Two-dimensional He in a cavity of radius 5, odd under reflection: a lower bound from the local energy, built term by term

Electrons 1 and 2 move in the xy plane around a fixed nucleus of charge 2. Their distances from it are a and b, and from each other u, and ∇ acts on the coordinates of both. A hard wall confines them to a ≤ 5 and b ≤ 5. E is the lowest level with orbital angular momentum 0 whose spatial wave function is odd under y → −y. In atomic units
  H = −∇²/2 + V, with V = −2/a − 2/b + 1/u.
A large variational calculation gives E ≈ −1.25515 (computed). The task is to prove a lower bound without a basis set.

The configurations are |a − b| ≤ u ≤ a + b, with a ≤ 5 and b ≤ 5. The cosines of the triangle's angles at 1, 2 and the nucleus are c₁ = (a² + u² − b²)/(2au), c₂ = (b² + u² − a²)/(2bu) and c = (a² + b² − u²)/(2ab). The Cartesian coordinates x₁, y₁, x₂, y₂ are measured from the nucleus. The lowest state is unique and has no nodes beyond those that its symmetry forces, so it is χ times a function of a, b and u that is symmetric in a and b, where χ = x₁y₂ − y₁x₂. As ∇²χ = 0, ∇²(χf) = χΔf, where Δf = ∇²f + 2∇χ·∇f/χ. Then
  |∇a|² = 1, |∇b|² = 1, |∇u|² = 2, ∇a·∇b = 0, ∇a·∇u = c₁, ∇b·∇u = c₂, Δa = 3/a, Δb = 3/b, Δu = 6/u.

The local energy of φ = χ exp(−S) is
  W = Hφ/φ = V + ΔS/2 − |∇S|²/2.
For any state ψ of this form, integration by parts gives ⟨ψ|H − W|ψ⟩ = ∫|∇ψ − ψ∇φ/φ|²/2 ≥ 0, so E ≥ inf W (Barta's inequality). Here S must be finite inside the region. It may have cusps, but no kink across a surface, which would add a delta function to W. W is concave in the coefficients of S, so optimizing them is a convex problem with one constraint for each configuration, and only a few constraints are active. Adding a multiple of f to S changes W at the rate Δf/2 − ∇S·∇f. It can raise the best bound by at most its coefficient times the sum of these rates, weighted by the active constraints' Lagrange multipliers. Limits are for ε → 0⁺. Where W diverges, the constraint is that its leading coefficient is not negative, and the rates are those of that coefficient. The rates use the printed coefficients. Multipliers and optimized values are only computed. The multipliers add up to 1, apart from those where W diverges, and negligible ones are left out. “Proved” means that W ≥ the bound, with its denominators cleared, was verified rigorously for all configurations by Bernstein subdivision. Proved bounds are rounded down, and the gaps and their percentages come from the bounds and E as printed.

Start with S = α(a + b) + βu + γ(ln(25 − a²) + ln(25 − b²)), for which
  W = (3α − 4)/(2a) + (3α − 4)/(2b) + (3β + 1)/u − β² − 4γ/(25 − a²) − 2γa²/(25 − a²)² − 4γ/(25 − b²) − 2γb²/(25 − b²)² − (α − 2γa/(25 − a²))²/2 − (α − 2γb/(25 − b²))²/2 − βc₁(α − 2γa/(25 − a²)) − βc₂(α − 2γb/(25 − b²)).
With γ = −0.01, β = −0.05 and α = 1.34, E ≥ −1.57 is proved, which leaves a gap of 0.31 to the computed E.
At the optimum, the active constraints are:
  (1) a = 4.49, b = 0.45, u = 4.04 (in line on the same side of the nucleus): multiplier 0.67
  (2) a = 4.33, b = 4.33, u = 7.01 (108° apart as seen from the nucleus): multiplier 0.33
Constraint (1) lies on a = b + ℓ, u = ℓ for some ℓ, where
  W = (3α − 4)/(2b) + (3β + 1)/ℓ − 4γ/(25 − b²) − 2γb²/(25 − b²)² − 4γ/((5 + b + ℓ)(5 − b − ℓ)) − 2γ(b + ℓ)²/((5 + b + ℓ)²(5 − b − ℓ)²) + (3α − 4)/(2(b + ℓ)) − (α + β − 2γ(b + ℓ)/((5 + b + ℓ)(5 − b − ℓ)))²/2 − (α − β − 2γb/(25 − b²))²/2.

Each new term comes from a scan of simple ones, with constants sized from the variational wave function. Every candidate in turn is added, with all the coefficients roughly optimized, and one is picked by how much of the gap it closes, with a penalty for a long Δf. The other candidates shown are sampled afterwards, favouring those that gain, but leaving out any that beat it or nearly tie. Pairs of the candidates shown are tried too, though some may be skipped. A pair is kept only if it looks clearly better than those tried that include the term picked and have no tiny coefficient. The search also tries dropping a term that it added earlier, or changing any constant in it. These tries are reported only when they are adopted.

Round 1. About 130 candidates are tried for a term δf, including these:
  f = ab/(5 + a + b + u), Δf = 3a/(b(5 + a + b + u)) + 3b/(a(5 + a + b + u)) − a(5 + 2c₂)/(5 + a + b + u)² − 6ab/(u(5 + a + b + u)²) − b(5 + 2c₁)/(5 + a + b + u)² + 4ab(2 + c₁ + c₂)/(5 + a + b + u)³.
  f = b²/(5 + a + u) + a²/(5 + b + u).
  f = ab/(2 + a + b + u), Δf = 3a/(b(2 + a + b + u)) + 3b/(a(2 + a + b + u)) − a(5 + 2c₂)/(2 + a + b + u)² − 6ab/(u(2 + a + b + u)²) − b(5 + 2c₁)/(2 + a + b + u)² + 4ab(2 + c₁ + c₂)/(2 + a + b + u)³.
  f = b²/(10 + a + u)² + a²/(10 + b + u)².
With all the coefficients optimized again:
  f | rates at (1), (2) | weighted sum | best δ | bound
  ab/(5 + a + b + u) | 0.57, −0.27 | 0.29 | 0.052 | −1.55
  b²/(5 + a + u) + a²/(5 + b + u) | −1.3, −0.55 | −1.1 | −0.52 | −1.31
  ab/(2 + a + b + u) | 0.72, −0.28 | 0.39 | 0.046 | −1.55
  b²/(10 + a + u)² + a²/(10 + b + u)² | −0.070, −0.012 | −0.051 | −11 | −1.32
Keep b²/(5 + a + u) + a²/(5 + b + u), so that S = α(a + b) + βu + γ(ln(25 − a²) + ln(25 − b²)) + δ(b²/(5 + a + u) + a²/(5 + b + u)).
With δ = −0.5, γ = −0.23, β = −0.13 and α = 1.334, E ≥ −1.312 is proved, which leaves a gap of 0.057.
At the optimum, the active constraints are:
  (1) a = 2.13, b = 0.86, u = 2.24 (86° apart as seen from the nucleus): multiplier 0.81
  (2) a = 3.9, b = 3.9, u = 6.1 (103° apart as seen from the nucleus): multiplier 0.14
  (3) a = 1.8, b = 0.38, u = 1.42 (in line on the same side of the nucleus): multiplier 0.05

Round 2. About 120 candidates are tried for a term ηf, including these:
  f = a²b², Δf = 8a² + 8b².
  f = ln(0.5 + a) + ln(0.5 + b), Δf = 3/(a(0.5 + a)) − 1/(0.5 + a)² + 3/(b(0.5 + b)) − 1/(0.5 + b)².
  f = au/(2 + a + u) + bu/(2 + b + u).
  f = (b − u)²/(5 + a) + (a − u)²/(5 + b).
  f = u²/(a + b), Δf = 16/(a + b) − 3u²/(a(a + b)²) − 3u²/(b(a + b)²) − 4u(c₁ + c₂)/(a + b)² + 4u²/(a + b)³.
With all the coefficients optimized again:
  f | rates at (1), (2), (3) | weighted sum | best η | bound
  a²b² | 8.0, −170, 9.5 | −17 | −0.00045 | −1.306
  ln(0.5 + a) + ln(0.5 + b) | −0.12, −0.44, 2.0 | −0.059 | no gain (meaning under about 1% of what is left to gain)
  au/(2 + a + u) + bu/(2 + b + u) | 0.020, −1.1, 1.3 | −0.073 | −0.32 | −1.294
  (b − u)²/(5 + a) + (a − u)²/(5 + b) | 0.35, −0.18, 0.46 | 0.28 | 0.018 | −1.307
  u²/(a + b) | 0.45, −1.0, 3.6 | 0.40 | 0.023 | −1.304
Keep au/(2 + a + u) + bu/(2 + b + u), so that S = α(a + b) + βu + γ(ln(25 − a²) + ln(25 − b²)) + δ(b²/(5 + a + u) + a²/(5 + b + u)) + η(au/(2 + a + u) + bu/(2 + b + u)).
With η = −0.32, δ = −0.57, γ = −0.33, β = −0.065 and α = 1.459, E ≥ −1.295 is proved, which leaves a gap of 0.040.
At the optimum, the active constraints are:
  (1) a = 1.12, b = 1.12, u = 2.24 (in line on opposite sides of the nucleus): multiplier 0.42
  (2) a = 2.4, b = 0.75, u = 2.18 (64° apart as seen from the nucleus): multiplier 0.32
  (3) a = 3.9, b = 3.9, u = 5 (80° apart as seen from the nucleus): multiplier 0.14
  (4) a = 2.5, b = 0.9, u = 1.6 (in line on the same side of the nucleus): multiplier 0.12
Constraint (1) lies on a = b, u = 2b, where
  W = (6α + 3β − 7)/(2b) + 11η/(2 + 3b) − 26ηb/(2 + 3b)² + 20ηb²/(2 + 3b)³ − 8γ/(25 − b²) − 4γb²/(25 − b²)² + 8δ/(5 + 3b) − 10δb/(5 + 3b)² + 10δb²/(5 + 3b)³ − (α + β + 4ηb/(2 + 3b) − 6ηb²/(2 + 3b)² − 2γb/(25 − b²) + 2δb/(5 + 3b) − 3δb²/(5 + 3b)²)².

Round 3. About 90 candidates are tried for a term ζf, including these:
  f = a⁴ + b⁴, Δf = 24a² + 24b².
  f = ln(10 + u²), Δf = 16/(10 + u²) − 8u²/(10 + u²)².
  f = u²/(a + b).
  f = b²/(5 + a + u)² + a²/(5 + b + u)².
With all the coefficients optimized again:
  f | rates at (1), (2), (3), (4) | weighted sum | best ζ | bound
  a⁴ + b⁴ | 18, 17, −250, 19 | −20 | −0.0012 | −1.282
  ln(10 + u²) | −0.224, 0.258, −0.292, 0.696 | 0.031 | 0.15 | −1.291
  u²/(a + b) | −2.2, 1.4, −0.31, 3.0 | −0.16 | −0.0077 | −1.293
  b²/(5 + a + u)² + a²/(5 + b + u)² | 0.041, −0.030, −0.018, −0.092 | −0.0059 | −0.74 | −1.292
Keep a⁴ + b⁴, so that S = α(a + b) + βu + γ(ln(25 − a²) + ln(25 − b²)) + δ(b²/(5 + a + u) + a²/(5 + b + u)) + η(au/(2 + a + u) + bu/(2 + b + u)) + ζ(a⁴ + b⁴).
With ζ = −0.001, η = −0.34, δ = −0.7, γ = −0.86, β = −0.071 and α = 1.45, E ≥ −1.283 is proved, which leaves a gap of 0.028.
At the optimum, the active constraints are:
  (1) a = 2.12, b = 0.99, u = 1.83 (60° apart as seen from the nucleus): multiplier 0.45
  (2) a = 1.52, b = 0.55, u = 2.07 (in line on opposite sides of the nucleus): multiplier 0.29
  (3) a = 3.1, b = 3.1, u = 4.2 (85° apart as seen from the nucleus): multiplier 0.26

Round 4. About 90 candidates are tried for a term κf, including these:
  f = u²/(1 + a + b)², Δf = 16/(1 + a + b)² − 6u²/(a(1 + a + b)³) − 6u²/(b(1 + a + b)³) − 8u(c₁ + c₂)/(1 + a + b)³ + 12u²/(1 + a + b)⁴.
  f = u²/(10 + a + b)², Δf = 16/(10 + a + b)² − 6u²/(a(10 + a + b)³) − 6u²/(b(10 + a + b)³) − 8u(c₁ + c₂)/(10 + a + b)³ + 12u²/(10 + a + b)⁴.
  f = 1/(10 + a + b), Δf = −3/(a(10 + a + b)²) − 3/(b(10 + a + b)²) + 4/(10 + a + b)³.
  f = ab/(a + b + u), Δf = 3a/(b(a + b + u)) + 3b/(a(a + b + u)) − a(5 + 2c₂)/(a + b + u)² − 6ab/(u(a + b + u)²) − b(5 + 2c₁)/(a + b + u)² + 4ab(2 + c₁ + c₂)/(a + b + u)³.
  f = (a² − b²)², Δf = 8a² + 8b².
  f = b²/(5 + a + u)² + a²/(5 + b + u)².
With all the coefficients optimized again:
  f | rates at (1), (2), (3) | weighted sum | best κ | bound
  u²/(1 + a + b)² | 0.32, −0.85, 0.023 | −0.097 | −0.015 | −1.2812
  u²/(10 + a + b)² | 0.030, −0.024, −0.0097 | 0.0040 | 0.45 | −1.2809
  1/(10 + a + b) | 0.0016, −0.0090, 0.0059 | −0.00036 | −4.0 | −1.2813
  ab/(a + b + u) | −0.11, 0.38, −0.27 | −0.0095 | no gain
  (a² − b²)² | 9.6, 2.7, 77 | 25 | 0.00034 | −1.2748
  b²/(5 + a + u)² + a²/(5 + b + u)² | −0.015, 0.037, −0.012 | 0.00086 | no gain
Keep (a² − b²)², so that S = α(a + b) + βu + γ(ln(25 − a²) + ln(25 − b²)) + δ(b²/(5 + a + u) + a²/(5 + b + u)) + η(au/(2 + a + u) + bu/(2 + b + u)) + ζ(a⁴ + b⁴) + κ(a² − b²)².
With κ = 0.00034, ζ = −0.0011, η = −0.36, δ = −0.75, γ = −1, β = −0.069 and α = 1.459, E ≥ −1.2758 is proved, which leaves a gap of 0.021.
At the optimum, the active constraints are:
  (1) a = 2.22, b = 1.01, u = 2.08 (69° apart as seen from the nucleus): multiplier 0.7
  (2) a = 1.73, b = 0.53, u = 2.26 (in line on opposite sides of the nucleus): multiplier 0.19
  (3) a = 3.85, b = 1.18, u = 5.03 (in line on opposite sides of the nucleus): multiplier 0.07
  (4) a = 3.6, b = 3.6, u = 5.4 (97° apart as seen from the nucleus): multiplier 0.04
  (5) a = 5 − ε, b = 2 − ε, u = 3 (electron 1 at the wall, in line on the same side of the nucleus): ε²W → −γ²/2 − γ/2, multiplier 0.033

Round 5. About 90 candidates are tried for a term νf, including these:
  f = ln(2 + a) + ln(2 + b), Δf = 3/(a(2 + a)) − 1/(2 + a)² + 3/(b(2 + b)) − 1/(2 + b)².
  f = 1/(2 + a + b + u), Δf = −3/(a(2 + a + b + u)²) − 3/(b(2 + a + b + u)²) − 6/(u(2 + a + b + u)²) + 4(2 + c₁ + c₂)/(2 + a + b + u)³.
  f = abu/(5 + a + b + u)².
One more from the sample is left out, because its weighted sum of rates is unreliable.
With all the coefficients optimized again:
  f | rates at (1), (2), (3), (4), (5) | weighted sum | best ν | bound
  ln(2 + a) + ln(2 + b) | −0.11, 0.49, −0.22, −0.36, 0 | −0.014 | −0.10 | −1.2740
  1/(2 + a + b + u) | 0.0087, 0.016, 0.025, 0.017, 0 | 0.012 | 0.44 | −1.2713
  abu/(5 + a + b + u)² | −0.0016, 0.056, −0.031, −0.099, 0 | 0.0034 | no gain
Keep 1/(2 + a + b + u), so that S = α(a + b) + βu + γ(ln(25 − a²) + ln(25 − b²)) + δ(b²/(5 + a + u) + a²/(5 + b + u)) + η(au/(2 + a + u) + bu/(2 + b + u)) + ζ(a⁴ + b⁴) + κ(a² − b²)² + ν/(2 + a + b + u).
With ν = 0.4, κ = 0.00033, ζ = −0.0012, η = −0.36, δ = −0.77, γ = −1, β = −0.062 and α = 1.467, E ≥ −1.272 is proved, which leaves a gap of 0.017.

In all, S = 1.467(a + b) − 0.062u − (ln(25 − a²) + ln(25 − b²)) − 0.77(b²/(5 + a + u) + a²/(5 + b + u)) − 0.36(au/(2 + a + u) + bu/(2 + b + u)) − 0.0012(a⁴ + b⁴) + 0.00033(a² − b²)² + 0.4/(2 + a + b + u)
gives E ≥ −1.272. The gap is 5.4% of the first one. Optimized, all the terms give −1.2713, and leaving out one that was added earlier would give:
  without b²/(5 + a + u) + a²/(5 + b + u): −1.419
  without au/(2 + a + u) + bu/(2 + b + u): −1.299
  without a⁴ + b⁴: −1.287
  without (a² − b²)²: −1.280